A renormalized lower bound for the XZ chain in a field

Each site n ∈ ℤ has a spin ½, with Pauli matrices Xₙ, Yₙ, Zₙ, and

H = Σₙ [−XₙXₙ₊₁ + ZₙZₙ₊₁ − 0.5 Zₙ].

Bound the ground-state energy per site, e, by consistent marginals that a matrix-product tensor compresses.

Bounds are rounded outwards (lower ones down, upper ones up). Gaps come from the printed numbers.

Take the matrix-product state with A(↑) = [[8, 4], [−4, −1]] and A(↓) = [[−7, 4], [−4, 3]]. On the entries 11, 12, 22 of a symmetric M, its transfer map M → ΣAMAᵀ is [[113, 8, 32], [−4, −61, 8], [32, −16, 10]], with leading eigenvalue 122.10. Contracting with the left and right fixed points [[0.777, 0.007], [0.007, 0.223]] and [[0.777, −0.007], [−0.007, 0.223]] (shown rounded) gives ⟨XₙXₙ₊₁⟩ = 0.7133, ⟨ZₙZₙ₊₁⟩ = −0.5068 and ⟨Zₙ⟩ = 0.0903, so e ≤ −1.2652. Bond dimension χ = 48 gives e ≤ −1.2873. The best product state found has −1.0313, which puts the correlation energy at about 0.2560. Gaps to −1.2873, in brackets below, are fractions of that.

Minimizing the energy over density matrices of a window whose left and right marginals agree gives e ≥ −2.00001 on 2 sites (278%), −1.430 on 3 (56%), −1.417 on 4 (51%), −1.338 on 5 (20%), −1.338 on 6 (20%), −1.312 on 7 (9.6%) and −1.312 on 8 (9.6%), the last in 9 s.

Beyond six sites, keep only ω = (1⊗W⊗1)ρ(1⊗W⊗1)ᵀ, of side 4χ², where W sends the inner spins to the product of their matrices: ↑↑ → [[48, 28], [−28, −15]], ↑↓ → [[−72, 44], [32, −19]], ↓↑ → [[−72, −32], [−44, −19]], ↓↓ → [[33, −16], [16, −7]], and so on. If R and L multiply in one more spin's matrix on the right and on the left, the next length's ω′ ⪰ 0 has tr_right ω′ = (1⊗R)ω(1⊗R)ᵀ and tr_left ω′ = (L⊗1)ω(L⊗1)ᵀ. The state is also averaged over the rotation by π about z, which the six-site ρ must respect. The true state meets all these conditions whatever the tensor, so each entry below is a lower bound on e. A column ends when it stalls, closes the gap or reaches a preset length.

sites | side of ρ | the tensor above | a χ = 3 tensor with energy −1.2821 | a χ = 4 tensor with energy −1.2853
8 | 256 | −1.312 (9.6%), 0.09 s | −1.312 (9.6%), 0.2 s | −1.312 (9.6%), 2 s
12 | 4096 | −1.307 (7.7%), 0.1 s | −1.2970 (3.8%), 0.7 s | −1.2962 (3.5%), 8 s
16 | 65536 | −1.307 (7.7%), 0.2 s | −1.2946 (2.9%), 1 s | −1.2933 (2.3%), 15 s
24 | 2²⁴ | not run | −1.2931 (2.3%), 2 s | −1.2908 (1.4%), 29 s
32 | 2³² | not run | −1.2929 (2.2%), 4 s | not run

Compression leaves a gap of 0.0035 at best in this table, 7.1 times smaller than the 0.0247 of eight full sites. A random χ = 2 tensor gives −1.315 (11%) on 12 sites. Altogether −1.2908 ≤ e ≤ −1.2873. The lower bound comes from the table's entry for 24 sites and χ = 4, and the upper from the state with χ = 48, by separate certificates that are not printed.

uncertified mean | optimum on 24 sites, χ = 4 | a trial state of large χ
XₙXₙ₊₁ | 0.6746 | 0.6863
ZₙZₙ₊₁ | −0.5890 | −0.5704
Zₙ | 0.0545 | 0.0613